Sum-rule bounds on the π polarizability of [CH₂CHCHCHCHNH₂]⁺

C₅H₈N⁺ is the planar all-trans zigzag CH₂–CH–CH–CH–CH–NH₂, numbered 1 to 6 in that order. Its chain bonds lie in the yz plane at ±30° to +y, with the even atoms towards +z, and all its angles are 120°. It has C1–C2 = 1.36, C2–C3 = 1.44, C3–C4 = 1.38, C4–C5 = 1.41, C5–N6 = 1.32, C–H = 1.09 and N–H = 1.01 Å. Ĥ is the Coulomb Hamiltonian of 6 π electrons (38 more are frozen) in 6 orbitals: π₁² π₂² π₃² of Hartree–Fock (RHF) in cc-pVDZ, and the 3 virtual π combinations closest to the STO-3G space. Its rounded integrals define a finite-basis problem, not the continuum one. Energies are in Eh, with totals counted from E(RHF) = −248.218 Eh. The Fock levels are π₁ −0.723 (56% on N6), π₂ −0.611, π₃ −0.496 (31% on C4), π₄ −0.067 (34% on C3), π₅ 0.103 and π₆ 0.218 (30% on C3). Percentages are uncertified weights of orbitals on atoms and, below, of vectors in excitations i → a of the RHF determinant (only the largest are listed).

ψ is the lowest of 175 ¹A′ states (in Cs). An excited state n, at ω above it, has strength s = |⟨n|Y|ψ⟩|², where Y sums the electrons' coordinates. Bound α_yy = 2Σs/ω, and likewise α_zz, in atomic units, from the sums m_k = Σsωᵏ, which are expectation values in ψ, and a sharp floor under ω. Bounds are rounded outwards. Widths are taken from the printed bounds; other table entries, intermediate steps and diagnostics use unrounded values.

Y takes ψ into 174 excited ¹A′ states, as 80% π₃ → π₄. The lowest (82% π₃ → π₄) has ω ≥ Δ = 0.234. Both ψ and Δ come from an untimed diagonalization, and are then verified. The sums are m₀ = 9.79896, m₁ = 2.55193, m₂ = 0.741039 and m₃ = 0.262077. Putting every ω at Δ gives Unsöld's α_yy ≤ 2m₀/Δ = 19.598/0.234 ≈ 83.8. The mean is a₁ = m₁/m₀ = 0.26043, so by convexity α_yy ≥ 19.598/0.26043 ≈ 75.2. With the variance b₁² = m₂/m₀ − a₁² ≈ 0.007801, the worst case is a 2×2 matrix with elements a₁, b₁ and a* that has one level at Δ. That needs a* = 0.234 + 0.007801/(0.26043 − 0.234) ≈ 0.5292, so α_yy ≤ 19.598/(0.26043 − 0.007801/0.5292) ≈ 79.8. From m₃ the true element is a₂ ≈ 0.6434, and 19.598/(0.26043 − 0.007801/0.6434) ≈ 78.92 is a lower bound again. In general the sums through m_2k fix k Lanczos steps, and α_yy = 2m₀/(a₁ − b₁²/(a₂ − b₂²/…)). As the derivatives of 1/ω alternate in sign, this is too low when cut off after a_k (Gauss), and too high when closed by the a* that puts a pole at Δ (Radau):
k | a_k | b_k | a* | α_yy ≥ | ≤ | width/middle
1 | 0.2604 | 0.08832 | 0.5292 | 75.2 | 79.8 | 5.9%
2 | 0.6434 | 0.2553 | 0.8046 | 78.92 | 79.49 | 0.72%
3 | 0.9813 | 0.2959 | 0.7297 | 79.373 | 79.445 | 0.091%
4 | 1.139 | 0.4246 | 0.6744 | 79.416 | 79.432 | 0.020%

The 4 steps take 0.6 ms. At k = 2, Gauss puts the rounded strengths 9.348 at 0.241 and 0.450 at 0.663, and Radau 8.848 at 0.234, 0.900 at 0.479 and 0.050 at 0.995. The uncertified spectrum's main lines are 8.82 at 0.234 (82% π₃ → π₄), 0.250 at 0.463 (14% π₁ → π₅) and 0.214 at 0.506 (18% π₃ → π₅). Radau's pole at Δ gives 95% of its bound, and the real level 95% of α_yy. The upper side has 11% of the unrounded slack. The oscillator strengths sum to 2m₁ = 5.10, against 6 active electrons.

Z takes ψ into 174 excited ¹A′ states, as 30% π₂ → π₆, 19% π₃ → π₅ and 13% π₁ → π₅. The lowest (82% π₃ → π₄) has ω ≥ Δ = 0.234. Here m₀ = 1.677, so α_zz ≤ 3.355/0.234 ≈ 14.4, and then:
k | a_k | b_k | a* | α_zz ≥ | ≤ | width/middle
1 | 0.5095 | 0.1451 | 0.3104 | 6.58 | 7.60 | 14%
2 | 0.5748 | 0.2825 | 0.5358 | 7.09 | 7.30 | 2.9%
3 | 0.8238 | 0.3503 | 0.6602 | 7.207 | 7.251 | 0.61%
4 | 1.033 | 0.4495 | 0.7760 | 7.231 | 7.242 | 0.15%

By each table's last row, the difference α_yy − α_zz lies in [72.174, 72.201], and its sign is settled at k = 1. At a frequency ν < 0.234, 2/ω becomes 1/(ω − ν) + 1/(ω + ν). At k = 4, the ν² coefficient of α_yy lies in [1389.2, 1392.3], and α_yy(ν) in:
ν | k = 1 | k = 2 | k = 4
0.07 | [81.1, 87.4] | [86.08, 87.01] | [86.880, 86.916]
0.14 | [105, 123] | [118.4, 122.1] | [121.48, 121.73]
0.21 | [215, 399] | [323, 394] | [380, 391]

Changing C4–C5 from 1.41 Å, with new orbitals:
C4–C5 | Δ | m₀ | a₁ | b₁ | α_yy at k = 1 | at k = 4
1.20 Å | 0.223 | 10.48 | 0.2438 | 0.0842 | [85.9, 90.7] | [90.303, 90.320]
1.60 Å | 0.247 | 8.639 | 0.2900 | 0.0953 | [59.5, 64.0] | [63.459, 63.478]
1.70 Å | 0.257 | 8.002 | 0.3085 | 0.0953 | [51.8, 55.7] | [55.145, 55.162]

So α_yy falls at each step from 1.20 Å to 1.70 Å.